Carrying a T2′ certificate to a new geometry

Example 1: nitrous oxide with its N1–N2–O angle at 85°, in 6-31G

Nitrous oxide (N₂O, SMILES [N-]=[N+]=O, with its heavy atoms numbered from the left), with its N1–N2–O angle set to 85°. Its nuclei are fixed at these points, in Å:
N1 0.097 1.168 0
N2 0.006 0.066 0
O 1.157 0.071 0
We keep 16 electrons in 24 localized RHF/6-31G orbitals, and freeze 6 core electrons. Filled in Hartree–Fock: 1 = sp(N1), 2 = σ(N1–N2), 3 = πz(N1–N2), 4 = p(N1) + p(O), 5 = sp(N2), 6 = σ(N2–O), 7 = sp(O), 8 = pz(O). Empty: 9 = σ*(N1–N2), 10 = πz*(N1–N2), 11 = p(N1) − p(O), 12 = σ*(N2–O). Outer (empty, and beyond the valence shells): 13–16 = s, px, py, pz on N1; 17–20 = s, px, py, pz on N2; 21–24 = s, px, py, pz on O.

At each geometry H is the Hamiltonian in its own such orbitals, defined by its integrals rounded to doubles, and E₀ is its lowest singlet energy, in this finite basis and not the continuum. Energies are in millihartree, measured from −183.55128 hartree. Hartree–Fock means the solution that our iterations reach, which need not be the lowest. Bounds are proved, rounding errors included, and other numbers are only computed. The bounds are rounded outwards, and the windows between them come from the printed numbers. A solve can stop short of its optimum, usually by under 0.1 millihartree, so two solves of the same program can differ slightly.

A lower bound L comes from a semidefinite program that writes H − L as a sum of squares, plus terms that vanish at this electron number and spin. The P, Q and G conditions supply the squares O†O in which O is a sum of terms a_p a_q (P), of terms a†_p a†_q (Q), or of terms a†_p a_q and a constant (G). The T2′ condition supplies (C + u)†(C + u) + (C + v)(C + v)†, whose three-body parts cancel. Here C is a sum of cubic terms a†_p a_q a_r, and u and v are sums of single annihilators. We use the doublet part of T2′, in which C has spin ½ and is a sum of terms E_pq a_r, where E_pq = a†_p↑ a_q↑ + a†_p↓ a_q↓. The dual program minimizes the energy over one- and two-electron density matrices that give the vanishing terms a zero mean and no allowed square a negative one. No real state need have these relaxed density matrices.

Upper bounds come from selected-CI trial states of up to about 2 million determinants. For each state we try two or more choices of orbitals and starting point, suggested by a rough solve with T2′, and keep the most promising. The number in brackets after each upper bound is the state's second-order perturbation correction, which estimates how far the bound is from the truth, unless the search has missed a lower state. Where a second-order correction has too many terms to sum, we estimate it from a random sample of them. Here Hartree–Fock gives 219.4, and E₀ ≤ −138.2 (−2.9). P, Q and G give E₀ ≥ −246.0, a window of 107.8, and adding T2′ gives E₀ ≥ −145.6, a window of 7.4.

We now move the nuclei, and try to reuse that certificate. Its coefficients refer to orbitals, so we first rotate the new Hartree–Fock orbitals, among those of equal occupation, to overlap the old ones as well as they can, comparing their coefficients on symmetrically orthogonalized atomic orbitals. The old relaxed density matrices still satisfy every condition, so their energy with the new H is a ceiling on any of these lower bounds. We try these ways.
- Unchanged: keep the old Q, G and T2′ squares, and charge each pair of electrons the lowest eigenvalue of what is left of H.
- Fixed T2′ squares: multiply their sum by θ, and solve the cheaper program for new P, Q and G squares.
- Repaired: adjust all the old coefficients by least squares until the identity holds. The first 20 steps also penalize the squares' mean at the old density matrices.
- Warm start: take some steps of an iterative solver from the old squares and density matrices, and then make the identity exact, raising the penalty on its error over 120 more steps before a final least-squares repair.
- Cold start: do the same from Hartree–Fock.

N1–N2–O goes from 85° to 105°, where the nuclei that differ from the full geometry above are at O 1.089 −0.322 0.
The least singular value of the orbitals' overlap is 0.90. Among the largest changes, the Fock matrix has f(5,6) going from −54 to −179, f(2,6) going from −340 to −236 and f(4,6) going from 55 to −49, and the repulsion has (4,4|11,11) going from 533 to 356, (7,7|11,11) going from 467 to 328 and (4,4|4,4) going from 637 to 764.
Hartree–Fock gives 183.9, and the ceiling is −82.6. A new trial state gives E₀ ≤ −158.4 (−3.6).
way | E₀ ≥ | window
unchanged | −36000 | about 36000
P, Q and G alone | −292 | about 130
fixed T2′ squares, θ = 0.5 | −490 | about 330
fixed T2′ squares, θ = 0.2 | −337 | about 180
repaired | −282 | about 120
warm start, 30 steps | −174.5 | 16.1
cold start, 30 steps | −178.6 | 20.2
warm start, 100 steps | −172.4 | 14.0
cold start, 100 steps | −174.0 | 15.6
converged | −172.0 | 13.6

N1–N2–O goes from 85° to 125°, where the nuclei that differ from the full geometry above are at O 0.891 −0.669 0.
The least singular value of the orbitals' overlap is 0.69. Among the largest changes, the Fock matrix has f(5,6) going from −54 to −300, f(4,6) going from 55 to −177 and f(6,6) going from −1460 to −1241, and the repulsion has (4,11|7,7) going from −194 to 24, (1,1|4,11) going from 154 to −19 and (5,5|5,5) going from 809 to 639.
Hartree–Fock gives 99.9, and the ceiling is −38.6. A new trial state gives E₀ ≤ −276.2 (−3.9).
way | E₀ ≥ | window
unchanged | −55600 | about 55000
P, Q and G alone | −386 | about 110
fixed T2′ squares, θ = 0.5 | −933 | about 660
fixed T2′ squares, θ = 0.2 | −478 | about 200
repaired | −439 | about 160
warm start, 30 steps | −287.8 | 11.6
cold start, 30 steps | −287.9 | 11.7
warm start, 100 steps | −285.5 | 9.3
cold start, 100 steps | −286.0 | 9.8
converged | −285.2 | 9.0

N1–N2–O goes from 85° to 145°, where the nuclei that differ from the full geometry above are at O 0.586 −0.928 0.
The least singular value of the orbitals' overlap is 0.62. Among the largest changes, the Fock matrix has f(6,6) going from −1460 to −1030, f(5,6) going from −54 to −337 and f(4,6) going from 55 to −207, and the repulsion has (6,6|6,6) going from 864 to 580, (6,6|12,12) going from 781 to 568 and (4,11|7,7) going from −194 to 7.
Hartree–Fock gives 33.6, and the ceiling is −51.3. A new trial state gives E₀ ≤ −344.7 (−3.3).
way | E₀ ≥ | window
unchanged | −59900 | about 60000
P, Q and G alone | −445.3 | about 100
fixed T2′ squares, θ = 0.5 | −1256 | about 910
fixed T2′ squares, θ = 0.2 | −545 | about 200
repaired | −508 | about 160
warm start, 30 steps | −353.6 | 8.9
cold start, 30 steps | −354.4 | 9.7
warm start, 100 steps | −352.4 | 7.7
cold start, 100 steps | −352.7 | 8.0
converged | −352.2 | 7.5

Example 2: nitrous acid with its O1–N bond stretched to 3.20 Å, in 6-31G

The definitions and methods carry over from above, with every symbol now referring to this example.

Nitrous acid (HNO₂, SMILES ON=O, with its heavy atoms numbered from the left), with its O1–N bond stretched from 1.33 to 3.20 Å. Its nuclei are fixed at these points, in Å:
O1 −0.062 −1.063 0
N 1.296 1.834 0
O3 0.547 2.763 0
H −1.048 −1.043 0
We keep 18 electrons in 26 localized RHF/6-31G orbitals, and freeze 6 core electrons. Filled in Hartree–Fock: 1 = s(O1), 2 = pz(O1), 3 = σ(O1–N), 4 = σ(O1–H), 5 = s(N), 6 = σ(N–O3), 7 = πz(N–O3), 8 = π(N–O3), 9 = sp(O3). Empty: 10 = σ*(O1–N–O3), 11 = σ*(O1–H), 12 = πz*(N–O3), 13 = σ*(N–O3). Outer (empty, and beyond the valence shells): 14–17 = s, px, py, pz on O1; 18–21 = s, px, py, pz on N; 22–25 = s, px, py, pz on O3; 26 = s on H.

Energies are in millihartree, measured from −204.51912 hartree.

Here Hartree–Fock gives 209.8, and E₀ ≤ −352.6 (−2.9). P, Q and G give E₀ ≥ −465.5, a window of 112.9, and adding T2′ gives E₀ ≥ −369.3, a window of 16.7.

We now move the nuclei, and try to reuse that certificate.

O1–N goes from 3.20 Å to 2.65 Å, where the nuclei that differ from the full geometry above are at N 1.063 1.336 0; O3 0.313 2.265 0.
The least singular value of the orbitals' overlap is 1.00. Among the largest changes, the Fock matrix has f(16,18) going from −64 to −129, f(14,18) going from −33 to −98 and f(20,20) going from 798 to 861, and the repulsion has (1,1|20,20) going from 191 to 228, (1,1|5,5) going from 175 to 212 and (15,15|20,20) going from 191 to 227.
Hartree–Fock gives 164.8, and the ceiling is −365.3. A new trial state gives E₀ ≤ −354.8 (−3.6).
way | E₀ ≥ | window
unchanged | −7720 | about 7400
P, Q and G alone | −473 | about 120
fixed T2′ squares, θ = 0.5 | −427.9 | 73.1
fixed T2′ squares, θ = 0.8 | −417.9 | 63.1
fixed T2′ squares, θ = 0.9 | −460.6 | about 110
repaired | −394.2 | 39.4
warm start, 30 steps | −373.5 | 18.7
cold start, 30 steps | −387.4 | 32.6
warm start, 100 steps | −373.0 | 18.2
cold start, 100 steps | −380.5 | 25.7
converged | −372.5 | 17.7

O1–N goes from 3.20 Å to 2.20 Å, where the nuclei that differ from the full geometry above are at N 0.872 0.928 0; O3 0.122 1.858 0.
The least singular value of the orbitals' overlap is 0.99. Among the largest changes, the Fock matrix has f(14,18) going from −33 to −165, f(18,18) going from 924 to 1053 and f(20,20) going from 798 to 920, and the repulsion has (1,1|5,5) going from 175 to 254, (1,1|18,18) going from 171 to 244 and (2,2|18,18) going from 166 to 238.
Hartree–Fock gives 109.7, and the ceiling is −331.4. A new trial state gives E₀ ≤ −365.9 (−5.6).
way | E₀ ≥ | window
unchanged | −16300 | about 16000
P, Q and G alone | −487 | about 120
fixed T2′ squares, θ = 0.5 | −470.5 | about 100
fixed T2′ squares, θ = 0.8 | −620 | about 250
repaired | −439.1 | 73.2
warm start, 30 steps | −387.0 | 21.1
cold start, 30 steps | −392.0 | 26.1
warm start, 100 steps | −383.9 | 18.0
cold start, 100 steps | −385.8 | 19.9
converged | −381.6 | 15.7

O1–N goes from 3.20 Å to 1.85 Å, where the nuclei that differ from the full geometry above are at N 0.724 0.612 0; O3 −0.026 1.541 0.
The least singular value of the orbitals' overlap is 0.95. Among the largest changes, the Fock matrix has f(18,18) going from 924 to 1120, f(3,3) going from −352 to −528 and f(10,10) going from −95 to 80, and the repulsion has (1,1|5,5) going from 175 to 296, (2,2|5,5) going from 168 to 279 and (2,2|18,18) going from 166 to 273.
Hartree–Fock gives 56.0, and the ceiling is −237.6. A new trial state gives E₀ ≤ −385.3 (−5.9).
way | E₀ ≥ | window
unchanged | −26200 | about 26000
P, Q and G alone | −502 | about 120
fixed T2′ squares, θ = 0.5 | −540 | about 150
fixed T2′ squares, θ = 0.2 | −505 | about 120
repaired | −483.9 | 98.6
warm start, 30 steps | −413.0 | 27.7
cold start, 30 steps | −402.8 | 17.5
warm start, 100 steps | −400.6 | 15.3
cold start, 100 steps | −399.2 | 13.9
converged | −397.8 | 12.5

O1–N goes from 3.20 Å to 1.55 Å, where the nuclei that differ from the full geometry above are at N 0.596 0.341 0; O3 −0.154 1.27 0.
The least singular value of the orbitals' overlap is 0.89. Among the largest changes, the Fock matrix has f(10,10) going from −95 to 221, f(3,3) going from −352 to −655 and f(18,18) going from 924 to 1140, and the repulsion has (1,1|5,5) going from 175 to 341, (3,3|3,3) going from 447 to 604 and (2,2|5,5) going from 168 to 322.
Hartree–Fock gives 13.3, and the ceiling is −40.2. A new trial state gives E₀ ≤ −396.5 (−5.6).
way | E₀ ≥ | window
unchanged | −38900 | about 39000
P, Q and G alone | −508 | about 110
fixed T2′ squares, θ = 0.5 | −640 | about 240
fixed T2′ squares, θ = 0.2 | −528 | about 130
repaired | −529 | about 130
warm start, 30 steps | −421.8 | 25.3
cold start, 30 steps | −410.1 | 13.6
warm start, 100 steps | −408.8 | 12.3
cold start, 100 steps | −408.0 | 11.5
converged | −407.2 | 10.7

Example 3: diazomethane with its C–H5 bond stretched to 1.65 Å, in 6-31G

The definitions and methods carry over from above, with every symbol now referring to this example.

Diazomethane (CH₂N₂, SMILES C=[N+]=[N-], with its heavy atoms numbered from the left), with its C–H5 bond stretched from 1.07 to 1.65 Å. Its nuclei are fixed at these points, in Å:
C −0.012 1.108 0
N2 0.002 −0.144 0
N3 0.014 −1.274 0
H4 −0.949 1.629 0
H5 1.412 1.942 0
We keep 16 electrons in 28 localized RHF/6-31G orbitals, and freeze 6 core electrons. Filled in Hartree–Fock: 1 = σ(C–N2), 2 = πz(C–N2), 3 = σ(C–H4), 4 = σ(C–H5), 5 = σ(N2–N3), 6 = π(N2–N3), 7 = πz(N2–N3), 8 = sp(N3). Empty: 9 = σ*(C–N2), 10 = πz*(C–N2–N3), 11 = σ*(C–H4), 12 = σ*(C–H5), 13 = π*(N2–N3), 14 = σ*(N2–N3). Outer (empty, and beyond the valence shells): 15–18 = s, px, py, pz on C; 19–22 = s, px, py, pz on N2; 23–26 = s, px, py, pz on N3; 27 = s on H4; 28 = s on H5.

Energies are in millihartree, measured from −147.76247 hartree.

Here Hartree–Fock gives 100.2, and E₀ ≤ −259.7 (−4.0). P, Q and G give E₀ ≥ −377.5, a window of 117.8, and adding T2′ gives E₀ ≥ −268.3, a window of 8.6.

We now move the nuclei, and try to reuse that certificate.

C–H5 goes from 1.65 Å to 1.40 Å, where the nuclei that differ from the full geometry above are at H5 1.196 1.815 0.
The least singular value of the orbitals' overlap is 1.00. Among the largest changes, the Fock matrix has f(12,12) going from 236 to 346, f(4,4) going from −511 to −576 and f(12,28) going from 210 to 266, and the repulsion has (4,4|4,4) going from 522 to 576, (4,4|12,12) going from 524 to 556 and (4,4|9,9) going from 392 to 418.
Hartree–Fock gives 46.4, and the ceiling is −305.1. A new trial state gives E₀ ≤ −302.9 (−3.5).
way | E₀ ≥ | window
unchanged | −4670 | about 4400
P, Q and G alone | −416 | about 110
fixed T2′ squares, θ = 0.5 | −362.4 | 59.5
fixed T2′ squares, θ = 0.8 | −336.4 | 33.5
fixed T2′ squares, θ = 0.9 | −337.0 | 34.1
repaired | −314.3 | 11.4
warm start, 30 steps | −310.7 | 7.8
cold start, 30 steps | −312.8 | 9.9
warm start, 100 steps | −310.7 | 7.8
cold start, 100 steps | −311.2 | 8.3
converged | −310.6 | 7.7

C–H5 goes from 1.65 Å to 1.90 Å, where the nuclei that differ from the full geometry above are at H5 1.628 2.068 0.
The least singular value of the orbitals' overlap is 1.00. Among the largest changes, the Fock matrix has f(12,12) going from 236 to 169, f(4,4) going from −511 to −462 and f(16,16) going from 969 to 929, and the repulsion has (4,4|4,4) going from 522 to 481, (4,4|12,12) going from 524 to 496 and (4,4|9,9) going from 392 to 371.
Hartree–Fock gives 150.7, and the ceiling is −228.5. A new trial state gives E₀ ≤ −223.2 (−4.7).
way | E₀ ≥ | window
unchanged | −4720 | about 4500
P, Q and G alone | −349 | about 130
fixed T2′ squares, θ = 0.5 | −298.9 | 75.7
fixed T2′ squares, θ = 0.8 | −299.3 | 76.1
repaired | −249.7 | 26.5
warm start, 30 steps | −233.2 | 10.0
cold start, 30 steps | −235.9 | 12.7
warm start, 100 steps | −233.1 | 9.9
cold start, 100 steps | −233.9 | 10.7
converged | −233.0 | 9.8

C–H5 goes from 1.65 Å to 1.20 Å, where the nuclei that differ from the full geometry above are at H5 1.023 1.715 0.
The least singular value of the orbitals' overlap is 0.99. Among the largest changes, the Fock matrix has f(12,12) going from 236 to 483, f(4,4) going from −511 to −641 and f(12,28) going from 210 to 336, and the repulsion has (4,4|4,4) going from 522 to 634, (4,4|12,12) going from 524 to 586 and (4,4|9,9) going from 392 to 443.
Hartree–Fock gives 10.2, and the ceiling is −320.7. A new trial state gives E₀ ≤ −332.7 (−3.3).
way | E₀ ≥ | window
unchanged | −8910 | about 8600
P, Q and G alone | −443 | about 110
fixed T2′ squares, θ = 0.5 | −395.9 | 63.2
fixed T2′ squares, θ = 0.8 | −395.8 | 63.1
fixed T2′ squares, θ = 0.9 | −481 | about 150
repaired | −347.2 | 14.5
warm start, 30 steps | −340.0 | 7.3
cold start, 30 steps | −341.9 | 9.2
warm start, 100 steps | −339.9 | 7.2
cold start, 100 steps | −340.4 | 7.7
converged | −339.9 | 7.2

C–H5 goes from 1.65 Å to 2.30 Å, where the nuclei that differ from the full geometry above are at H5 1.972 2.27 0.
The least singular value of the orbitals' overlap is 1.00. Among the largest changes, the Fock matrix has f(12,12) going from 236 to 112, f(4,4) going from −511 to −405 and f(16,28) going from 118 to 22, and the repulsion has (4,4|4,4) going from 522 to 433, (4,4|12,12) going from 524 to 461 and (4,4|9,9) going from 392 to 346.
Hartree–Fock gives 217.9, and the ceiling is −171.7. A new trial state gives E₀ ≤ −185.8 (−5.2).
way | E₀ ≥ | window
unchanged | −9830 | about 9600
P, Q and G alone | −325 | about 140
fixed T2′ squares, θ = 0.5 | −318 | about 130
fixed T2′ squares, θ = 0.8 | −404 | about 220
repaired | −295.0 | about 110
warm start, 30 steps | −204.2 | 18.4
cold start, 30 steps | −207.6 | 21.8
warm start, 100 steps | −199.8 | 14.0
cold start, 100 steps | −202.0 | 16.2
converged | −199.1 | 13.3